The equation of state of the t–J model on the strained honeycomb lattice

Spin-½ electrons move on an infinite two-dimensional lattice with sites A and B in each cell, and the operators c are projected so that no site is doubly occupied. Each cell's bonds, with the far end's cell offset in brackets, are of two types:
  α (zigzag chains): B–A(1,0), B–A(0,1), with t = 1, J = 2
  β (between chains): A–B, with t = 2, J = 8
Each site has three bonds.

  H = Σ_bonds [−t T_ij + J(S_i·S_j − (1/4) n_i n_j)],

with T_ij = Σ_σ (c†_iσ c_jσ + h.c.), n_i = n_i↑ + n_i↓ and S_i the spin at i. Let e(n) be the ground-state energy per site at n electrons per site. What do bounds on it prove about the chemical potential, the charge gap at n = 1/2 and phase separation?

Bounds are rounded outwards (lower ones down, upper ones up), and the lines' intercepts down. Percentages come from the printed numbers.

Lower bounds come from Anderson's argument. In a symmetry-averaged state equivalent terms have equal means, so one cell of H − μ Σ n_i has the same mean as any cluster operator h with the same total coefficient for each type of term. That mean is at least the lowest level of h over all particle numbers. All sites are equivalent. The coefficients are optimized on the sites A00 B00 A01 B01 A10, and then on A01 B01 A02 B02 B10 A11 B11 A12 B12 A21, there with T_ij and S_i·S_j allowed on further pairs, in 8 s a point. Sites are named by position, so B10 is site B of cell (1,0). Upper bounds are from mean-field states or strips in matrix-product states of bond dimension up to 64. The gap between the two is given relative to the energy that the upper bound gains over uncorrelated sites, filled at random.

At n = 1/2, with sites numbered from 1 as listed, the coefficients on five sites, at μ = −4.52, round to
  h = −1.3 T_23 − 0.7 T_25 − 1.19 T_12 − 0.81 T_34 + 2.95 S_2·S_3 + 1.05 S_2·S_5 + 4.05 S_1·S_2 + 3.95 S_3·S_4 − 0.83 n_2 n_3 − 0.17 n_2 n_5 − 2.16 n_1 n_2 + 0.16 n_3 n_4 + 2.12 n_1 + 3.71 n_2 + 2.26 n_3 + 1.01 n_4 − 0.06 n_5.
With 0, 1, 2, … electrons the lowest levels are about 0.00, −0.254, −0.263, −0.260, −0.255, −0.259. The proved minimum gives e ≥ [−0.2629 − 4.52]/2 ≥ −2.392. A separate certificate, not shown, has less rounded coefficients, and its own minimum over all particle numbers gives −2.391.

The table's other lower bounds, including all those on 10 sites, come from separate certificates that are not shown. Unless stated otherwise, what follows uses the better lower bound in each row. Each certificate holds at every density, as a line of slope μ below e(n).
n | lower bound, 5 sites | lower bound, 10 sites | upper bound | uncorrelated sites | gap | the better bound's line
1/6 | −0.810 | −0.771 | −0.728 | −0.042 | 6.3% | −0.001 − 4.624n
1/4 | −1.215 | −1.154 | −1.097 | −0.094 | 5.7% | −0.015 − 4.558n
1/3 | −1.620 | −1.533 | −1.448 | −0.167 | 6.6% | −0.018 − 4.545n
1/2 | −2.391 | −2.290 | −2.197 | −0.375 | 5.1% | −0.02 − 4.541n
2/3 | −3.138 | −3.047 | −2.965 | −0.667 | 3.6% | −0.02 − 4.541n
3/4 | −3.509 | −3.425 | −3.361 | −0.844 | 2.5% | −0.02 − 4.54n
5/6 | −3.879 | −3.804 | −3.743 | −1.042 | 2.3% | −0.021 − 4.54n
Exactly, e(0) = 0.

Since e is convex, its slopes on either side of n lie between those of any chords to a lower and a higher density. The best chords give:
  n = 1/6: μ ≥ (−0.771 − 0)/(1/6) ≥ −4.63 and μ ≤ (−3.743 + 0.771)/(2/3) ≤ −4.45
  n = 1/4: μ ≥ (−1.154 − 0)/0.25 ≥ −4.62 and μ ≤ (−3.743 + 1.154)/(7/12) ≤ −4.43
  n = 1/3: μ ≥ (−1.533 − 0)/(1/3) ≥ −4.60 and μ ≤ (−3.743 + 1.533)/0.5 ≤ −4.42
  n = 1/2: μ ≥ (−2.290 − 0)/0.5 ≥ −4.58 and μ ≤ (−3.743 + 2.290)/(1/3) ≤ −4.35
  n = 2/3: μ ≥ (−3.047 − 0)/(2/3) ≥ −4.58 and μ ≤ (−3.743 + 3.047)/(1/6) ≤ −4.17
  n = 3/4: μ ≥ (−3.425 − 0)/0.75 ≥ −4.57 and μ ≤ (−3.743 + 3.425)/(1/12) ≤ −3.81
  n = 5/6: μ ≥ (−3.804 − 0)/(5/6) ≥ −4.57
The charge gap at n = 1/2, the jump of the slope, is at most −4.35 + 4.58 = 0.23. Chords cannot show that it is positive.

No chord between lower bounds passes above an upper bound, so phase separation is not ruled out anywhere.

At a given μ the density minimizes e − μn. A line a + sn and a trial value Φ of e − μn then require a + (s − μ)n ≤ Φ.
  At μ = −4.6 the state with n = 0 reaches 0.000, so n ≤ (0.000 + 0.018)/(−4.545 + 4.6) ≤ 0.33.
  At μ = −4.58 the state with n = 0 reaches 0.000, so n ≤ (0.000 + 0.020)/(−4.54 + 4.58) ≤ 0.50.
  At μ = −4.56 the state with n = 0 reaches 0.000, and the table's lines give no useful limit on n.